A particle in a convex heptagon

The vertices are A(1, 0), B(4, 2), C(4, 3), D(3, 4), E(1, 3), F(0, 2) and G(0, 1). Bound the lowest eigenvalue λ of the continuum −∇² with hard walls.

Bounds are rounded outwards (lower ones down, upper ones up), and mean energies are rounded up. Gaps and errors come from the printed bounds.

Each side has a linear function d that vanishes on it, and a point's distance from it is d/|∇d|.

side | function | length | value at (2, 2) | length/distance
AB | d₁ = 3y + 2 − 2x | √13 | 4 | 13/4
BC | d₂ = 4 − x | 1 | 2 | 1/2
CD | d₃ = 7 − x − y | √2 | 3 | 2/3
DE | d₄ = x + 5 − 2y | √5 | 3 | 5/3
EF | d₅ = x + 2 − y | √2 | 2 | 1
FG | d₆ = x | 1 | 2 | 1/2
GA | d₇ = x + y − 1 | √2 | 3 | 2/3

The area is S = 9.5, the perimeter P = 12.084, and the last column adds up to Q = 8.2500. As d₁ + d₄ + d₅ = 9, the inradius is R ≤ 9/(√13 + √5 + √2) ≤ 1.241. With j = 2.4048255… the first zero of J₀, the classical inequalities for convex regions give:

name | inequality | bound
Hersch | λ ≥ (π/2R)² | 1.602
Makai | λ ≥ (πP/4S)² | 0.9980
Faber–Krahn | λ ≥ πj²/S | 1.912
Pólya–Szegő | λ ≤ j²Q/2S | 2.512
Pólya | λ ≤ (πP/2S)² | 3.993

Next, |∇ψ|² = (1/13)(2∂xψ − 3∂yψ)² + (1/13)(3∂xψ + 2∂yψ)². The longest chords in these directions are (9/13)×(2, −3) (between E and (31/13, 12/13)) and (6/5)×(3, 2) (between G and (18/5, 17/5)). On a chord t×v, the squared derivative along v costs at least π²/t², so λ ≥ π²(13/81 + 25/468) ≥ 2.111.

Barta's bound is the infimum of −∇²φ/φ for a positive φ. With φ = d₁^0.9 d₂^0.2 d₃^0.8 d₄^0.6 d₅^0.4 d₆^0.4 d₇^0.7 that ratio is

1.17/d₁² + 0.16/d₂² + 0.32/d₃² + 1.2/d₄² + 0.48/d₅² + 0.24/d₆² + 0.42/d₇² − 0.72/(d₁d₂) + 1.44/(d₁d₃) + 8.64/(d₁d₄) + 3.6/(d₁d₅) + 1.44/(d₁d₆) − 1.26/(d₁d₇) − 0.32/(d₂d₃) + 0.24/(d₂d₄) + 0.16/(d₂d₅) + 0.16/(d₂d₆) + 0.28/(d₂d₇) − 0.96/(d₃d₄) + 0.64/(d₃d₆) + 2.24/(d₃d₇) − 1.44/(d₄d₅) − 0.48/(d₄d₆) + 0.84/(d₄d₇) − 0.32/(d₅d₆) − 0.56/(d₆d₇).

Exact Bernstein coefficients on 10 triangles show it to be at least 1.67. At (1.7, 2.2), where d = (5.2, 2.3, 3.1, 2.3, 1.5, 1.7, 2.9), it is 1.685. This bound is below Faber–Krahn's.

Crouzeix–Raviart elements prove λ₂ ≥ 4.07, so Temple's bound is mean − variance/(4.07 − mean). The trial states are d₁d₂d₃d₄d₅d₆d₇ times a polynomial. The mean energy and variance below belong to the polynomial that is best for Temple, and Rayleigh's upper bound has its own.

degree | terms | mean | variance | Temple | Rayleigh | gap/Rayleigh | time
0 | 1 | 2.861 | 4.53 | no bound | 2.861 | – | 9 ms
1 | 3 | 2.5516 | 2.57 | 0.859 | 2.499 | 66% | 10 ms
2 | 6 | 2.484 | 2.462 | 0.931 | 2.387 | 61% | 20 ms
4 | 15 | 2.4745 | 1.9841 | 1.230 | 2.324 | 47% | 20 ms
6 | 28 | 2.503 | 1.5674 | 1.502 | 2.307 | 35% | 30 ms
8 | 45 | 2.510 | 1.328 | 1.658 | 2.3016 | 28% | 60 ms

Lehmann–Goerisch with 821 quintic finite-element functions gives 2.297448 ≤ λ ≤ 2.297452. Measured from the latter, Temple's error at degree 8 is about 150 times Rayleigh's. At E, with 161.6°, ψ grows as r^1.11, but these polynomials as r².